Classical Heisenberg spins on the triangular lattice, with J₁, J₂, J₄, J₅ and J₆

The infinite triangular lattice consists of the integer points (x, y), with metric R² = x² + xy + y². Each site has a classical unit vector S in three dimensions, and H = Σ J Sᵢ·Sⱼ, counting each pair once, with couplings labelled by symmetry class.

class | R² | example | pairs per site
1 | 1 | (0,0) to (1,0) | 3
2 | 3 | (0,0) to (1,1) | 3
4 | 7 | (0,0) to (2,1) | 6
5 | 9 | (0,0) to (3,0) | 3
6 | 12 | (0,0) to (2,2) | 3

Bound the ground-state energy per site, E₀, for (J₁, J₂, J₄, J₅, J₆) = (−10, 6, 5, 2, −2), (4, 1, 4, −2, 4), (−5, 1, 1, 1, 1) and (−12, 1, −9, 10, 2).

Decimal bounds are rounded outwards (lower ones down, upper ones up). The field that saturates the spins is rounded up, and gaps come from the printed bounds.

The Luttinger–Tisza method relaxes |S| = 1 on every site to ⟨|S|²⟩ = 1 on average. The energy is then a quadratic form in Fourier modes, so E₀ ≥ min λ(k), where λ is Λ = ½ Σ J e^(ik·r), summed over the separations r. Here k·r = ux + vy.
Λ = J₁(cos u + cos(u−v) + cos v) + J₂(cos(2u−v) + cos(u+v) + cos(u−2v)) + J₄(cos(3u−v) + cos(3u−2v) + cos(2u+v) + cos(2u−3v) + cos(u+2v) + cos(u−3v)) + J₅(cos 3u + cos(3u−3v) + cos 3v) + J₆(cos(4u−2v) + cos(2u+2v) + cos(2u−4v))

Symmetric points of the zone give:
k₁ = (0°, 0°): 3J₁ + 3J₂ + 6J₄ + 3J₅ + 3J₆
k₂ = (180°, 0°): 3J₆ − J₁ − J₂ − 2J₄ − J₅
k₃ = (−120°, 120°): (6J₂ + 6J₅ + 6J₆ − 3J₁ − 6J₄)/2

For (−10, 6, 5, 2, −2), in terms of each class's mean C = ⟨Sᵢ·Sⱼ⟩, the energy per site is E = −30C₁ + 18C₂ + 30C₄ + 6C₅ − 6C₆ ≥ −90. A squared sum of the spins a, b, c, … of a cluster is never negative, and averaging it over the cluster's symmetry images constrains these means. Brackets give the classes of its pairs. Elaborate squares can do better than simple ones, but are listed only where they match the best bound from λ.
On the 5-site cluster a (0,0), b (1,0), c (0,1), d (1,1), e (2,2) [ab, ac, bc, bd, cd in class 1; ad, de in 2; be, ce in 4; ae in 6], L₁ = ⟨|b + c + e − a − d|²⟩ = 5 − 6C₁ + 4C₄ − 2C₆ ≥ 0.
On the 6-site cluster a (2,−1), b (0,0), c (1,0), d (3,0), e (0,1), f (1,2) [ac, bc, be, ce in 1; ab, ad, ef in 2; ae, cd, cf, df in a further class 3, with R² = 4; af, bf, de in 4; bd in 5], ⟨|a + b − c + d + e + f|²⟩ = 6 − 4C₁ + 6C₂ + 6C₄ + 2C₅, so L₂ = 3 − 2C₁ + 3C₂ + 3C₄ + C₅ ≥ 0. So E + 33 = 3L₁ + 6L₂ ≥ 0.
In floating point, λ = 18, −14, 18 at the symmetric points. A numerical search suggests the line k = (2q, q). Along it, with t = cos q, λ = −64t⁶ + 160t⁵ + 176t⁴ − 136t³ − 136t² − 8t + 26, which is least at t = 0.7326. The least found is −31.7594, at k = (85.8°, 42.9°). A grid of N steps along each reciprocal period misses at most B(2π/N)²/8, where B sums bounds on Λ's second derivatives in those phases. With B = 560, the grids N = 8, 64, 8192 (refined only where needed, in interval arithmetic) have the least λ = −31.4558, −31.6919, −31.7594, and so prove E₀ ≥ −74.7, −32.37, −31.7595.
Coplanar spins at azimuth k·r on the site at r, with k = (85.8°, 42.9°), all at polar angle 90° (as whenever none is given), have C = (0.512775, −0.083495, −0.360285, −0.489543, 0.187905) and E ≤ −31.7593. So −31.7595 ≤ E₀ ≤ −31.7593. Relative to the size of the upper bound, the gaps were 183% (bonds), 3.9% (squares) and 0.00063% (Luttinger–Tisza, all from the grid and rounding). The lower bound used only ⟨|S|²⟩ = 1, so it holds for every mode. The uniform mode has eigenvalue 18, so at magnetization M, E ≥ −31.7595 + 49.7595M², and a field h ≥ 99.52, which adds −hM, saturates the spins.

For (4, 1, 4, −2, 4), E = 12C₁ + 3C₂ + 24C₄ − 6C₅ + 12C₆ ≥ −57.
On a (3,−1), b (0,0), c (1,0), d (0,1), e (2,2) [bc, bd, cd in 1; ac in 2; ab, ad, ae, ce, de in 4; be in 6], L₃ = ⟨|a + b + c + d + e|²⟩ = 5 + 6C₁ + 2C₂ + 10C₄ + 2C₆ ≥ 0.
On a (2,−2), b (1,−1), c (−2,0), d (−1,0), e (0,1), f (0,2) [ab, cd, ef in 1; bd, be, de in 2; ad, ae, bc, bf, ce, df in 4; ac, af, cf in 6], ⟨|a + b + c + d + e + f|²⟩ = 6 + 6C₁ + 6C₂ + 12C₄ + 6C₆, so L₄ = 1 + C₁ + C₂ + 2C₄ + C₆ ≥ 0.
On a (0,0), b (1,0), c (2,1), d (2,2), e (−1,3) [ab, cd in 1; bc in 2; ac, ae, bd, be, ce, de in 4; ad in 6], L₅ = ⟨|a + b + c + d + e|²⟩ = 5 + 4C₁ + 2C₂ + 12C₄ + 2C₆ ≥ 0.
On the rectangle a (0,0), b (3,0), c (−1,2), d (2,2) [ac, bd in 2; ab, cd in 5; ad, bc in 6], ⟨|b + c − a − d|²⟩ = 4 − 4C₂ − 4C₅ + 4C₆, so L₆ = 1 − C₂ − C₅ + C₆ ≥ 0. So E + 351/20 = (9/10)L₃ + (24/5)L₄ + (9/20)L₅ + (9/2)L₆ + (3/2)(1 − C₅) ≥ 0.
Here λ = 45, 1, −9 at the symmetric points. A numerical search suggests the line k = (q, 0). Along it, with t = cos q, λ = 32t⁴ + 16t³ + 2t² + 6t − 11, which is least at t = −1/2. The least found is −27/2, at k = (120°, 0°). With B = 516, the grids N = 8, 64, 8192 have the least λ = −11.8995, −13.4798, −13.5000, and so prove E₀ ≥ −51.7, −14.11, −13.5001.
Coplanar spins with k = (120°, 0°) have C = (0, −1/2, 0, 1, −1/2) and E = −27/2. So −13.5001 ≤ E₀ ≤ −27/2. The gaps were 322% (bonds), 30% (squares) and 0.00074% (Luttinger–Tisza, all from the grid and rounding).

For (−5, 1, 1, 1, 1), E = −15C₁ + 3C₂ + 6C₄ + 3C₅ + 3C₆ ≥ −30.
On (2,−2), (−2,0), (0,2) [all pairs in class 6], ⟨|a + b + c|²⟩ = 3 + 6C₆, so L₇ = 1 + 2C₆ ≥ 0.
On a (1,−2), b (0,0), c (3,0), d (0,1), e (1,1) [bd, de in 1; ab, be, ce in 2; ad, cd in 4; ae, bc in 5; ac in 6], ⟨|a − b + c + 2d − e|²⟩ = 8 − 8C₁ − 2C₂ + 8C₄ − 4C₅ + 2C₆, so L₈ = 4 − 4C₁ − C₂ + 4C₄ − 2C₅ + C₆ ≥ 0.
On a (2,−1), b (0,0), c (1,0), d (2,0), e (0,1), f (1,1), g (1,2) [ac, ad, bc, be, cd, ce, cf, df, ef, fg in 1; ab, af, bf, de, dg, eg in 2; ae, bd, cg in 3; ag, bg in 4], ⟨|a + b − 2c + d + e − f + g|²⟩ = 10 − 14C₁ + 4C₂ + 4C₄, so L₉ = 5 − 7C₁ + 2C₂ + 2C₄ ≥ 0.
On the centred hexagon a (2,−1), b (0,0), c (3,0), d (1,1), e (−1,2), f (2,2), g (0,3) [ab, ac, ad, bd, be, cd, cf, de, df, dg, eg, fg in 2; ae, af, bc, bg, cg, ef in 5; ag, bf, ce in 6], L₁₀ = ⟨|a + b + c − d + e + f + g|²⟩ = 7 + 12C₅ + 6C₆ ≥ 0. So E + 14 = (3/20)L₇ + (3/5)L₈ + (9/5)L₉ + (7/20)L₁₀ ≥ 0.
Here λ = 0, 4, 27/2 at the symmetric points. A numerical search suggests the line k = (q, 0). Along it, with t = cos q, λ = 8t⁴ + 16t³ + 2t² − 18t − 8, which is least at t = 1/2. The least found is −14, at k = (60°, 0°).
Coplanar spins with k = (60°, 0°) have C = (2/3, 1/6, −1/3, −1/3, −1/2) and E = −14. So E₀ = −14. The gaps were 114% (bonds) and 0 (squares).

For (−12, 1, −9, 10, 2), E = −36C₁ + 3C₂ − 54C₄ + 30C₅ + 6C₆ ≥ −129.
On a (2,−1), b (−1,0), c (0,0), d (1,2) [bc in 1; ac in 2; ab, ad, cd in 4; bd in 6], ⟨|a − b + c − d|²⟩ = 4 − 2C₁ + 2C₂ − 6C₄ + 2C₆, so L₁₁ = 2 − C₁ + C₂ − 3C₄ + C₆ ≥ 0.
On a (0,0), b (2,0), c (−1,1), d (2,1), e (0,3) [ac, bd in 1; ab, de in 3; ad, bc, be, ce in 4; ae, cd in 5], ⟨|2c + 2d − 2a − b − e|²⟩ = 14 − 12C₁ − 14C₄ + 12C₅, so L₁₂ = 7 − 6C₁ − 7C₄ + 6C₅ ≥ 0. So E + 51 = 6L₁₁ + 5L₁₂ + 3(1 − C₂) + (1 − C₄) ≥ 0.
Here λ = −51, 25, 84 at the symmetric points. The least found is −51, at k₁.
Collinear spins with k = (0°, 0°) have C = (1, 1, 1, 1, 1) and E = −51. So E₀ = −51. The gaps were 153% (bonds) and 0 (squares).